Is there a gap in a qutrit chain with the moves 00 ↔ 12 and 21 ↔ 22?

Each site of an infinite chain has the states |0⟩, |1⟩, |2⟩, and H = Σhᵢ, where hᵢ acts on 2 consecutive sites as P₁ + 3P₂ + 2P₃, with orthogonal projectors on
P₁: |00⟩ − |12⟩
P₂: |21⟩ + |22⟩
P₃: the span of |01⟩, |10⟩, |20⟩
Bound Δ, the infimum of the positive spectrum over all finite defects and domain walls between zero-energy states.

All bounds are rounded outwards (lower ones down, upper ones up). The percentage width comes from the printed bounds, as does the percentage after “at least”, which is rounded down.

Up to period 3, the repeating pattern on which no term acts is 1.

Upper bounds. H maps a finite defect in such patterns only to other shapes and positions of it, and any positive level among these is at least Δ. A search of hundreds of defects for low levels gave these examples:
- …111 010210 111… and …111 010220 111… form a closed class, which stays in place. On it 2H = [[23,3], [3,23]]. Here the lowest level is 10.
- …111 0210 111… and …111 0220 111… form a closed class, which stays in place. On it 2H = [[15,3], [3,15]]. Here the lowest level is 6.
- …111 0 111… cannot move. On it H = 4.
- …111 2 111… reaches more than 1000 shapes. Keeping 3, 10, 40, 200, 1000 of them, always adding the narrowest neighbour (widths up to 2, 4, 5, 7, 9), and minimizing ⟨H²⟩/⟨H⟩, which ignores zero modes, gives Δ ≤ 1.59, 0.872, 0.716, 0.674, 0.670.

On 3 sites, h₁+h₂ splits the strings on which it acts into connected classes:
000 012 120: [[2,−1,−1], [−1,5,0], [−1,0,5]]/2, characteristic polynomial (2x − 5)(2x² − 7x + 4), eigenvalues (7 − √17)/4, 5/2, (7 + √17)/4
001 002 121 122: [[5,0,−1,0], [0,1,0,−1], [−1,0,4,3], [0,−1,3,4]]/2, characteristic polynomial 4x⁴ − 28x³ + 58x² − 34x + 3, eigenvalues 0.107, 0.783, 2.46, 3.65
010 (and 2 more with this spectrum): 4
011 (and 4 more with this spectrum): 2
021 022: [[3,3], [3,3]]/2, eigenvalues 0, 3
100 112: [[5,−1], [−1,1]]/2, characteristic polynomial x² − 3x + 1, eigenvalues (3 − √5)/2, (3 + √5)/2
200 211 212 221 222: [[5,0,−1,0,0], [0,3,0,3,0], [−1,0,4,0,3], [0,3,0,6,3], [0,0,3,3,6]]/2, characteristic polynomial 16x⁵ − 192x⁴ + 796x³ − 1344x² + 783x − 54, eigenvalues 0.0792, 1.02, 2.47, 3.25, …
210 220: [[7,3], [3,7]]/2, eigenvalues 2, 5

Lower bounds. Let εₘ be the least nonzero level of m consecutive terms with open ends. Terms more than 1 apart commute, so their products are ≥ 0, and ‖h‖ ≤ 3. Squaring the block and adding its translates, as Knabe did, then gives Δ ≥ (mεₘ − 3)/(m − 1), which no length below makes positive. More flexibly, a semidefinite program makes Σᵢⱼhᵢhⱼ/(m − |i − j|) − γΣhᵢ/m + Y⊗1 − 1⊗Y ≥ 0 on the block, where Y acts on the excited states of m − 1 terms, within each class of strings that they connect. Over all translates Y cancels and only distant products are missing, so H² ≥ γH and Δ ≥ γ.
m | largest matrix | εₘ ≥ | in the class of | unknowns in Y | γ | seconds
2 | 5 | 0.0792 | 200 | 5 | fails (≈ −1.6) | 0.03
3 | 12 | 0.0792 | 0200 | 46 | 0.163 | 0.2
4 | 30 | 0.1535 | 02001 | 263 | 0.488 | 0.5
5 | 75 | 0.2114 | 020000 | 1654 | 0.599 | 4
6 | 202 | 0.2437 | 0200001 | – | not run | 0.3

What mattered at m = 5. Each version of that inequality is limited by a worst block state (uncertified), whose products at distance 0, 1, … add up to about the best γ, in units of its energy. With Y = 0 it has ≈0, 21, 49, 24, 6% of its energy on successive terms, whereas Y forces equal shares.
version | % of its energy in the leading parts of h | products by distance | γ
Y = 0 | P₂: 79, P₁: 18, P₃: 3 | 2.600, −3.188, 0.354, 0.015, ≈0 | none
no products beyond distance 1 | P₁: 53, P₂: 26, P₃: 21 | 1.7215, −1.7075 | 0.0140
full | P₁: 60, P₂: 23, P₃: 17 | 1.627, −1.482, 0.313, 0.091, 0.050 | 0.599

So 0.599 ≤ Δ ≤ 0.670, a width of 11% of the upper bound. The level ε₆ ≤ 0.2438, with ≈0, 15, 42, 26, 13, 4% of its energy on successive terms, lies at least 59% below Δ: the ends put it inside the bulk gap.